Handy–Bessis bounds for a superconducting island with Josephson energy 20 cos φ − 15 sin 2φ + 12 cos 3φ − 10 sin 3φ

A superconducting island has H = 4n² + V in units of its charging energy e²/2C, with V = 20 cos φ − 15 sin 2φ + 12 cos 3φ − 10 sin 3φ. The phase φ has period 2π, and n = −i d/dφ counts Cooper pairs, with no cut-off. V has a local minimum of −32.0 at φ = π; a local minimum of −17.3 at φ ≈ 0.884; a local minimum of −11.3 at φ ≈ −1.79; a local maximum of −10.9 at φ ≈ −2.04; a local maximum of 18.2 at φ ≈ 1.90; a local maximum of 43.1 at φ ≈ −0.349. Bound the lowest level, E₀.

Bounds, including derived ones, are rounded outwards (lower ones down, upper ones up). Widths come from the printed numbers.

The lowest state has no node, so cₜ = ∫ψ cos tφ dφ and sₜ = ∫ψ sin tφ dφ are the moments of a positive measure. For a test function h, (H − E)h = R with
  R = −4h″ + (20 cos φ − 15 sin 2φ + 12 cos 3φ − 10 sin 3φ − E)h.
At E = E₀, ∫Rψ dφ = 0. Taking h = cos tφ and sin tφ gives
  6cₜ₊₃ + 10cₜ₊₁ + [4t² − E]cₜ + 10cₜ₋₁ + 6cₜ₋₃ − 5sₜ₊₃ − 7.5sₜ₊₂ + 7.5sₜ₋₂ + 5sₜ₋₃ = 0
  5cₜ₊₃ + 7.5cₜ₊₂ − 7.5cₜ₋₂ − 5cₜ₋₃ + 6sₜ₊₃ + 10sₜ₊₁ + [4t² − E]sₜ + 10sₜ₋₁ + 6sₜ₋₃ = 0
With c₀ = 1, in terms of E, c₁, s₁, c₂, s₂ and c₃,
  s₃ = −0.1E + 2c₁ − 1.5s₂ + 1.2c₃
  s₄ = (200 + 15E − 40c₁ − 20Ec₁ − 246s₁ + 24Es₁ + 440c₂ + 29s₂ − 360c₃)/244
  c₄ = (−120 − 9E + 207c₁ + 12Ec₁ + 50s₁ + 10Es₁ − 142c₂ − 115s₂ + 33c₃)/122
  s₅ = (28560 + 3423E − 39140c₁ − 660Ec₁ − 14462s₁ − 3600Es₁ + 31600c₂ − 2440Ec₂ + 15597s₂ + 2928Es₂ + 10324c₃)/29768
  c₅ = (27150 + 2570E − 59049c₁ − 1800Ec₁ − 12380s₁ + 330Es₁ + 7026c₂ + 1464Ec₂ + 8710s₂ + 1220Es₂ − 47955c₃)/14884

Their Toeplitz matrix must be positive. Where that fails, some h has R > 0, which the integral above forbids at E₀. At E = −24,
  h = 3 − sin φ − cos 3φ
  h″ = sin φ + 9 cos 3φ
  R = 66 + 67.5 cos φ − 35.5 sin φ − 5 cos 2φ − 49 sin 2φ − 31.5 cos 3φ − 30 sin 3φ − 15 cos 4φ − 6 sin 4φ + 7.5 sin 5φ − 6 cos 6φ + 5 sin 6φ
R is positive, with minimum 4.0 at φ ≈ −3.13. As h > 0 too, the local energy E + R/h exceeds E, and E₀ > −24 (Barta).
The table has the best bounds found as more moments are used, each with an exactly checked h. Diagonalization guides the search for E. The interval's width is relative to the first excitation energy, E₁ − E₀ ≈ 16.8.

moments up to | matrix size | E₀ | width | seconds
harmonic 4 | 5 | [−30.2, 19.0] | 2.9 | 0.03
harmonic 6 | 7 | [−22.2, −7.5] | 0.88 | 0.04
harmonic 8 | 9 | [−19.6, −17.9] | 0.10 | 0.05
harmonic 10 | 11 | [−18.91, −18.70] | 0.013 | 0.08
harmonic 12 | 13 | [−18.810, −18.792] | 0.0011 | 0.1
harmonic 14 | 15 | [−18.8017, −18.8004] | 7.7×10⁻⁵ | 0.2
harmonic 16 | 17 | [−18.801042, −18.800974] | 4.0×10⁻⁶ | 0.2
harmonic 20 | 21 | [−18.8010081, −18.8010079] | 1.2×10⁻⁸ | 0.4

E₀ is concave in the coefficient of sin 3φ in V, with slope ⟨sin 3φ⟩. The same method gives E₀ ≥ −18.751894 at −10.4 and E₀ ≥ −18.854424 at −9.6. The chords to E₀ ≤ −18.8010079 at −10 put ⟨sin 3φ⟩ in [−0.134, −0.122], and diagonalization gives −0.128.

Let E* be the lowest level for V = 20 cos φ − 7.5 sin 2φ + 12 cos 3φ − 10 sin 3φ. With test functions h,
  R = −4h″ + (20 cos φ − 7.5 sin 2φ + 12 cos 3φ − 10 sin 3φ − E)h
  6cₜ₊₃ + 10cₜ₊₁ + [4t² − E]cₜ + 10cₜ₋₁ + 6cₜ₋₃ − 5sₜ₊₃ − 3.75sₜ₊₂ + 3.75sₜ₋₂ + 5sₜ₋₃ = 0
  5cₜ₊₃ + 3.75cₜ₊₂ − 3.75cₜ₋₂ − 5cₜ₋₃ + 6sₜ₊₃ + 10sₜ₊₁ + [4t² − E]sₜ + 10sₜ₋₁ + 6sₜ₋₃ = 0
  s₃ = −0.1E + 2c₁ − 0.75s₂ + 1.2c₃
  s₄ = (800 + 30E + 80c₁ − 80Ec₁ − 684s₁ + 96Es₁ + 1760c₂ − 559s₂ − 720c₃)/976
  c₄ = (−480 − 18E + 318c₁ + 48Ec₁ + 20s₁ + 40Es₁ − 568c₂ − 55s₂ + 66c₃)/488
At E = −24,
  h = 10 + 7 cos φ + 5 sin φ + 4 cos 2φ + 4 sin 2φ − cos 3φ + 2 sin 3φ
  h″ = −7 cos φ − 5 sin φ − 16 cos 2φ − 16 sin 2φ + 9 cos 3φ − 18 sin 3φ
  R = 279 + 413.75 cos φ + 106 sin φ + 237 cos 2φ + 90 sin 2φ + 118.75 cos 3φ + 33.75 sin 3φ + 72 cos 4φ + 51.5 cos 5φ + 7.75 sin 5φ + 4 cos 6φ + 17 sin 6φ
R is positive, with minimum 6.9 at φ ≈ 3.08. Also h > 0, so E* > −24.
Moments up to harmonic 20 put E* in [−18.3858166, −18.3858164], and E* − E₀ in [0.4151913, 0.4151917].